Two-electron density-matrix bounds for SO₂⁻ with S–O at 2.6 Å, (13e, 9o)

The model geometry is C2v, with these bond lengths in Å: each S–O 1.53. Angle: O1–S–O2 116°. From there S–O1 and S–O2 are set to 2.6 Å, the pieces moving rigidly. H is the Coulomb Hamiltonian of 13 electrons in the 9 natural orbitals of a ²A₁ CASSCF/cc-pVDZ solution, with 10 inner orbitals (6 a₁, 1 b₁, 3 b₂) kept full. This finite model is defined by its integrals in double precision, and its lower bounds say nothing about the continuum.

Orbitals (C2v labels; main atomic weights):
1 (b₁): S 3pπ
2 (a₁): in-plane π(S–O); O 2p 96%
3 (b₂): nonbonding; O 2p 98%
4 (a₁): σ(S–O); S 3p 73%, O 2p 26%
5 (b₂): σ(S–O); S 3p 52%, O 2p 48%
6 (a₂): nonbonding π; O 2p 100%
7 (a₁): σ*(S–O); O 2p 76%, S 3p 22%
8 (b₁): nonbonding π; O 2p 98%
9 (b₂): σ*(S–O); O 2p 53%, S 3p 45%

The determinant Φ with occupations |222222100⟩ and unpaired spins up lies at −546.5451 hartree. E is H's lowest doublet eigenvalue, in millihartree (mEh) from there, and −E will be called the correlation energy. How closely does each positivity condition bound E, and what does it forbid?

Energy bounds are rounded outwards (lower ones down, upper ones up). The gaps and percentages that follow come from the printed numbers, and are rounded down where marked ≥.

⟨H⟩ is linear in the one- and two-electron density matrices (the moments), so its minimum under conditions that every state obeys is a lower bound, here certified in interval arithmetic. The minimizing moments are called the optimum. With annihilators a, occupations n = a†a and their total N, ⟨B†B⟩ ≥ 0 for any linear combination B of monomials aa (D), a†a† (Q) or a†a (G). For aaa (T1) or a†aa (T2), the three-electron terms cancel in ⟨B†B + BB†⟩ ≥ 0. With S_z = S = 1/2, the sum rules are ⟨X(N↑ − 7)⟩ = ⟨X(N↓ − 6)⟩ = ⟨XS₊⟩ = 0 for X = 1 or a†a. They fix 21 ↑↑, 42 ↑↓ and 15 ↓↓ electron pairs, and 1, 6 and 3 hole pairs. The 1,271 distinct moments fill blocks of these sizes.
operators | A₁ | A₂ | B₁ | B₂
D, Q, ΔS_z = 0 | 23 | 18 | 18 | 22
D, Q, ΔS_z = ±1 | 7 | 9 | 9 | 11
G, ΔS_z = 0 | 46 | 36 | 36 | 44
G, ΔS_z = ±1 | 23 | 18 | 18 | 22
T1, ΔS_z = ±1/2 | 81 | 83 | 79 | 81
T1, ΔS_z = ±3/2 | 19 | 25 | 21 | 19
T2, ΔS_z = ±1/2 | 270 | 258 | 255 | 270
T2, ΔS_z = ±3/2 | 81 | 83 | 79 | 81

H couples Φ by V = 343 mEh to a function with occupations |222220120⟩ that lies Δ = 23 above it, so those two alone reach about Δ/2 − √(V² + Δ²/4) = −332. Full CI (477 ²A₁ functions) gives a state Ψ with the leading weights |222222100⟩ 0.240, |222220120⟩ 0.216, |222221011⟩ 0.095, |222211210⟩ 0.066, |222212101⟩ 0.036, |222210121⟩ 0.035 and occupations 1.982, 1.976, 1.974, 1.776, 1.667, 1.039, 0.988, 0.978, 0.621. With such a weight, Φ may lie well above the Hartree–Fock determinant, which would make relative gaps look smaller. Another doublet lies only about 5.6 mEh higher, so an optimum may resemble a mixture of states more than Ψ. Ψ proves E ≤ −555.3 and is numerically exact, so a lower bound's gap to that is its own slack. Among cheaper upper bounds, CISD (73 functions) gives −435, CISDT (247 functions) gives −520 and CISDTQ (423 functions) gives −553.3, with excitations counted by orbital occupations.

In the ladder, Pauli caps each spin orbital at one electron. An eigenvalue is the least value of a condition's mean square over B with coefficients of norm 1, and the last column has those below −10⁻⁵ of the next two conditions, at each optimum.
conditions | E ≥ | gap | gap over −E | seconds | eigenvalues
D | −18296 | 17740.7 | 3195% | 0.6 | Q −5.5, G −36
D+Pauli | −16184 | 15628.7 | 2814% | 0.7 | Q −1.0, G −11
DQ | −2311 | 1755.7 | 316% | 0.8 | G −1.5, T1 −0.50
DG | −740.1 | 184.8 | 33% | 0.7 | Q −0.36, T1 −0.20
DQG | −590.9 | 35.6 | 6.4% | 0.9 | T1 −0.068, T2 −0.091
DQG+T1 | −590.1 | 34.8 | 6.3% | 1.8 | T2 −0.077
DQG+T2 | −577.2 | 21.9 | 3.9% | 14 | –
DQG+T1+T2 | −577.2 | 21.9 | 3.9% | 15 | –

D alone lets orbital 7 [σ*(S–O)] hold 4.78 electrons, and Pauli closes 12% of the D gap.

The D+Pauli optimum violates Q, for example on orbitals 2 [in-plane π(S–O)] and 6 [nonbonding π]. For B = a†₂↑a†₆↑, B†B = (1−n₂↑)(1−n₆↑) = 1 − n₂↑ − n₆↑ + n₂↑n₆↑ has the mean 0.002 in Ψ, but −0.981 in that optimum. In all, Q closes 89% of the D+Pauli gap. Imposing this inequality alone gains next to nothing. All of Q on these 2 orbitals gains next to nothing.

The DQ optimum violates G, for example on orbitals 6 [nonbonding π], 7 [σ*(S–O)], 8 [nonbonding π] and 9 [σ*(S–O)]. Take B₁ = a†₇↓a₈↓ and B₂ = a†₉↑a₆↑.
rounded mean of | Ψ | DQ
B₁†B₁ = (1−n₇↓)n₈↓ = n₈↓ − n₇↓n₈↓ | 0.335 | 0.006
B₂†B₂ = n₆↑(1−n₉↑) = n₆↑ − n₆↑n₉↑ | 0.407 | 0.001
B₁†B₂ = a†₈↓a₇↓a†₉↑a₆↑ = −a†₈↓a†₉↑a₇↓a₆↑ | 0.072 | 0.535
In the last column the cross term's size exceeds the Cauchy–Schwarz limit √(0.006×0.001) = 0.002. For B = B₁ − B₂, ⟨B†B⟩ = 0.006 + 0.001 − 2×0.535 = −1.063, against 0.598 in Ψ. In all, G closes 98% of the DQ gap. Imposing this 2×2 block alone gains next to nothing. All of G on these 4 orbitals gives E ≥ −2286, or 1.5% of the gain from G.

The DG optimum violates Q, for example on orbitals 6, 8 [nonbonding π]. For B = a†₆↓a†₈↑, B†B = (1−n₆↓)(1−n₈↑) = 1 − n₆↓ − n₈↑ + n₆↓n₈↑ has the mean 0.042 in Ψ, but −0.100 in that optimum. In all, Q closes 81% of the DG gap. Imposing this inequality alone gains next to nothing. All of Q on these 2 orbitals gives E ≥ −725.3, or 9.9% of the gain from Q.

The DQG optimum violates T1, for example on orbitals 5 [σ(S–O)] and 7, 9 [σ*(S–O)]. Take B₁ = a₇↓a₇↑a₅↓ and B₂ = a₉↓a₉↑a₅↓ (braces are anticommutators).
rounded mean of | Ψ | DQG
{B₁†, B₁} = n₅↓n₇↑n₇↓ + (1−n₅↓)(1−n₇↑)(1−n₇↓) = 1 − n₅↓ − n₇↑ − n₇↓ + n₅↓n₇↑ + n₅↓n₇↓ + n₇↑n₇↓ | 0.118 | 0.147
{B₂†, B₂} = n₅↓n₉↑n₉↓ + (1−n₅↓)(1−n₉↑)(1−n₉↓) | 0.134 | 0.093
{B₁†, B₂} = [n₅↓ + (1−n₅↓)]a†₇↑a†₇↓a₉↓a₉↑ = a†₇↑a†₇↓a₉↓a₉↑ | −0.077 | −0.138
In the last column the cross term's size exceeds the Cauchy–Schwarz limit √(0.147×0.093) = 0.117. For B = B₁ + B₂, ⟨B†B + BB†⟩ = 0.147 + 0.093 − 2×0.138 = −0.036, against 0.098 in Ψ. In all, T1 closes 2.2% of the DQG gap. Imposing this 2×2 block alone gains next to nothing. All of T1 on these 3 orbitals gains next to nothing.

The DQG optimum violates T2, for example on orbitals 4, 5 [σ(S–O)], 7 [σ*(S–O)], 8 [nonbonding π] and 9 [σ*(S–O)]. Take B₁ = a†₈↑a₇↓a₄↓ and B₂ = a†₈↑a₉↓a₅↓.
rounded mean of | Ψ | DQG
{B₁†, B₁} = n₄↓n₇↓(1−n₈↑) + (1−n₄↓)(1−n₇↓)n₈↑ = n₈↑ + n₄↓n₇↓ − n₄↓n₈↑ − n₇↓n₈↑ | 0.093 | 0.061
{B₂†, B₂} = n₅↓(1−n₈↑)n₉↓ + (1−n₅↓)n₈↑(1−n₉↓) | 0.090 | 0.039
{B₁†, B₂} = [(1−n₈↑) + n₈↑]a†₄↓a†₇↓a₉↓a₅↓ = a†₄↓a†₇↓a₉↓a₅↓ | 0.081 | 0.068
In the last column the cross term's size exceeds the Cauchy–Schwarz limit √(0.061×0.039) = 0.049. For B = B₁ − B₂, ⟨B†B + BB†⟩ = 0.061 + 0.039 − 2×0.068 = −0.036, against 0.021 in Ψ. In all, T2 closes 38% of the DQG gap. Imposing this 2×2 block alone gains next to nothing. All of T2 on these 5 orbitals gives E ≥ −590.7, or 1.5% of the gain from T2.

T2 closes 37% of the DQG+T1 gap. Its eigenvalue −0.077 at that optimum belongs to B = 0.29 a†₅↑a₉↑a₄↓ + 0.24 n₅↓a₇↓ + 0.22 a†₄↑a₉↑a₅↓ − 0.21 a†₇↑a₉↑a₅↓ + 0.21 a†₅↓a₉↓a₄↓ + …

The optima's moments, here and above, are uncertified. In this selection, n with no arrow counts both spins, and S is an orbital's spin.
rounded mean of | Ψ | DQG+T1+T2 | DQG+T1 | DQG | DQ
n₁ | 1.982 | 1.928 | 1.900 | 1.911 | 1.990
n₂ | 1.976 | 1.872 | 1.832 | 1.860 | 1.528
n₃ | 1.974 | 1.861 | 1.815 | 1.842 | 1.512
n₄ | 1.776 | 1.604 | 1.631 | 1.630 | 1.821
n₅ | 1.667 | 1.632 | 1.675 | 1.669 | 1.705
n₆ | 1.039 | 1.303 | 1.378 | 1.359 | 1.000
n₇ | 0.988 | 0.956 | 0.991 | 0.992 | 1.152
n₈ | 0.978 | 1.160 | 1.124 | 1.085 | 1.011
n₉ | 0.621 | 0.684 | 0.655 | 0.652 | 1.283
a†₈↑a†₈↓a₆↓a₆↑ | −0.366 | −0.191 | −0.142 | −0.156 | −0.014
a†₉↑a†₉↓a₅↓a₅↑ | −0.119 | −0.142 | −0.176 | −0.164 | 0.001
a†₉↑a†₉↓a₄↓a₄↑ | −0.080 | −0.082 | −0.098 | −0.080 | 0.001
S₈·S₉ | −0.075 | −0.033 | −0.061 | −0.070 | −0.708
S₆·S₉ | −0.069 | −0.009 | −0.001 | −0.002 | 0.185

So −577.2 ≤ E ≤ −555.3. CISD provably holds at least 435/590.9 ≥ 73.6% of the correlation energy by DQG, and 435/577.2 ≥ 75.3% by DQG+T1+T2.